Conserved strings in a compass model on a graph of five sites and five bonds

Each site has a spin ½ with Pauli matrices X, Y, Z, and a string is a product of these. Find the lowest eigenvalue E₀, and the next, of
  H = 4X₁X₂ + 4Y₁Y₃ + 4Z₂Z₃ + 3X₃X₄ + 4X₄X₅

Lower bounds are rounded down. Percentages come from the rounded numbers as printed.

A sum Σ aP of mutually anticommuting strings squares to Σ a², so it is at least −√(Σ a²). Splitting the terms into such groups,
  4X₁X₂ + 4Z₂Z₃ + 4Y₁Y₃ ≥ −√(16 + 16 + 16) = −4√3
  3X₃X₄ + 4X₄X₅ ≥ −7 (term by term)
and E₀ ≥ −7 − 4√3 ≥ −13.9283.

The independent strings q₁ = X₄X₅ and q₂ = X₁X₂X₃X₄ commute with each other and with every term, so each can be set to ±1. Since X₃X₄ = q₂·X₁X₂, X₄X₅ = q₁,
  H = 4q₁ + (4 + 3q₂)X₁X₂ + 4Y₁Y₃ + 4Z₂Z₃.
Here X₁X₂, Y₁Y₃ and Z₂Z₃ anticommute. In a sector their sum is traceless, and gives a square root with either sign.

Each row is a sector. Its lowest level is the constant, if any, minus the length of each vector of coefficients.
q₁ q₂ | constant | coefficients of X₁X₂, Y₁Y₃, Z₂Z₃ | lowest level
+ + | 4 | (7, 4, 4) | −5
+ − | 4 | (1, 4, 4) | 4 − √33 ≈ −1.745
− + | −4 | (7, 4, 4) | −13
− − | −4 | (1, 4, 4) | −4 − √33 ≈ −9.745

Each choice of the q's and of the roots' signs holds four states. So E₀ = −13, with four states. The next level is −4 − √33, and the gap is 9 − √33 ≈ 3.2554. The first bound was 7.1% too low.